The band edge of a layered potential

(a) A particle on the line has H = −d²/dx² + V (ħ²/2m = 1). V is periodic, and each period has layers of widths w = (1/2, 1/4, 1/4) and heights h = (0, 16, 1). Enclose the bottom E₀ of the spectrum.
(b) As in (a), with h = (0, 16, 3).
(c) As in (a), with h = (0, 16, 8).

Bounds are rounded outwards (lower ones down, upper ones up), the free gap is rounded down, and the rank-one test's sum is rounded up. Percentages come from the rounded numbers as printed.

(a) The bottom belongs to a periodic function, and H ≥ V + W′ − W² for any W. The mean of V is μ = (4 + 1/4) = 17/4, an upper bound. With W′ = μ − V, W passes the interfaces at 0, 17/8, −13/16, 0 plus a constant, so centring it gives E₀ ≥ 17/4 − (47/32)² = 2143/1024 > 2.092.

On one period −d²/dx² ≥ Δ(1 − |1⟩⟨1|), with Δ ≤ 4π²/(Σw)², the free gap, and |1⟩ the normalized constant. By Cauchy–Schwarz, H ≥ E if E < Δ and Σw/(h + Δ − E) ≤ Σw/Δ. Here 4π² > 39 = Δ, and E = 13/4 passes the rank-one test: 2/143 + 1/207 + 1/147 ≤ 0.02562 ≤ 1/39. So E₀ ≥ 13/4 = 3.25.

For an upper bound let g be periodic with mean zero and g″ = V − μ, so that ∫Vg = −∫g′². At depth t in each layer, the first-order correction is
  g = 15/128 + 19t/32 − 17t²/8: ∫g′² = 1831/6144, ∫g² = 3437/491520
  g = −15/128 − 49t/32 + 47t²/8: ∫g′² = 2221/12288, ∫g² = 17419/1966080
  g = −17/128 + 45t/32 − 13t²/8: ∫g′² = 3241/12288, ∫g² = 2629/1966080
In all ∫g′² = 2281/3072, ∫g² = 8449/491520 and ∫(V − μ)g² = 2295/32768. So 1 + (5/6)g gives E₀ ≤ 17/4 + (−79835/110592 + 6375/131072)/(1 + 42245/3538944) < 3.585.

So 3.250 ≤ E₀ ≤ 3.585, a gap of 50% of the depth below V's mean (0.670). Numerically (uncertified) E₀ ≈ 3.5804. On the same scale the lower bounds 2.092 and 3.250 miss it by 222% and 49%, and the upper bounds 4.250 and 3.585 by 100% and 0.69%.

(b) The mean of V is μ = (4 + 3/4) = 19/4, an upper bound. With W′ = μ − V, W passes the interfaces at 0, 19/8, −7/16, 0 plus a constant, so centring it gives E₀ ≥ 19/4 − (45/32)² = 2839/1024 > 2.772.

Here 4π² > 39 = Δ, and E = 19/5 passes the rank-one test: 5/352 + 5/1024 + 5/764 ≤ 0.0256319 ≤ 1/39. So E₀ ≥ 19/5 = 3.8.

At depth t in each layer, the first-order correction is
  g = 13/128 + 25t/32 − 19t²/8: ∫g′² = 1951/6144, ∫g² = 3733/491520
  g = −13/128 − 51t/32 + 45t²/8: ∫g′² = 711/4096, ∫g² = 1133/131072
  g = −19/128 + 39t/32 − 7t²/8: ∫g′² = 3121/12288, ∫g² = 2669/1966080
In all ∫g′² = 763/1024, ∫g² = 2883/163840 and ∫(V − μ)g² = 9633/163840. So 1 + (5/6)g gives E₀ ≤ 19/4 + (−26705/36864 + 16055/393216)/(1 + 4805/393216) < 4.075.

So 3.800 ≤ E₀ ≤ 4.075, a gap of 40% of the depth below V's mean (0.682). Numerically (uncertified) E₀ ≈ 4.0683. On the same scale the lower bounds 2.772 and 3.800 miss it by 190% and 39%, and the upper bounds 4.750 and 4.075 by 100% and 0.98%.

(c) The mean of V is μ = (4 + 2) = 6, an upper bound. With W′ = μ − V, W passes the interfaces at 0, 3, 1/2, 0 plus a constant, so centring it gives E₀ ≥ 6 − (3/2)² = 15/4 = 3.75.

Here 4π² > 39 = Δ, and E = 79/16 passes the rank-one test: 8/545 + 4/801 + 4/673 ≤ 0.025617 ≤ 1/39. So E₀ ≥ 79/16 > 4.937.

At depth t in each layer, the first-order correction is
  g = 1/16 + 5t/4 − 3t²: ∫g′² = 13/32, ∫g² = 77/7680
  g = −1/16 − 7t/4 + 5t²: ∫g′² = 37/192, ∫g² = 17/2048
  g = −3/16 + 3t/4 + t²: ∫g′² = 49/192, ∫g² = 27/10240
In all ∫g′² = 41/48, ∫g² = 161/7680 and ∫(V − μ)g² = 9/320. So 1 + g gives E₀ ≤ 6 + (−41/48 + 9/320)/(1 + 161/7680) = 40702/7841 < 5.191.

So 4.937 ≤ E₀ ≤ 5.191, a gap of 31% of the depth below V's mean (0.814). Numerically (uncertified) E₀ ≈ 5.1864. On the same scale the lower bounds 3.750 and 4.937 miss it by 176% and 31%, and the upper bounds 6.000 and 5.191 by 100% and 0.57%.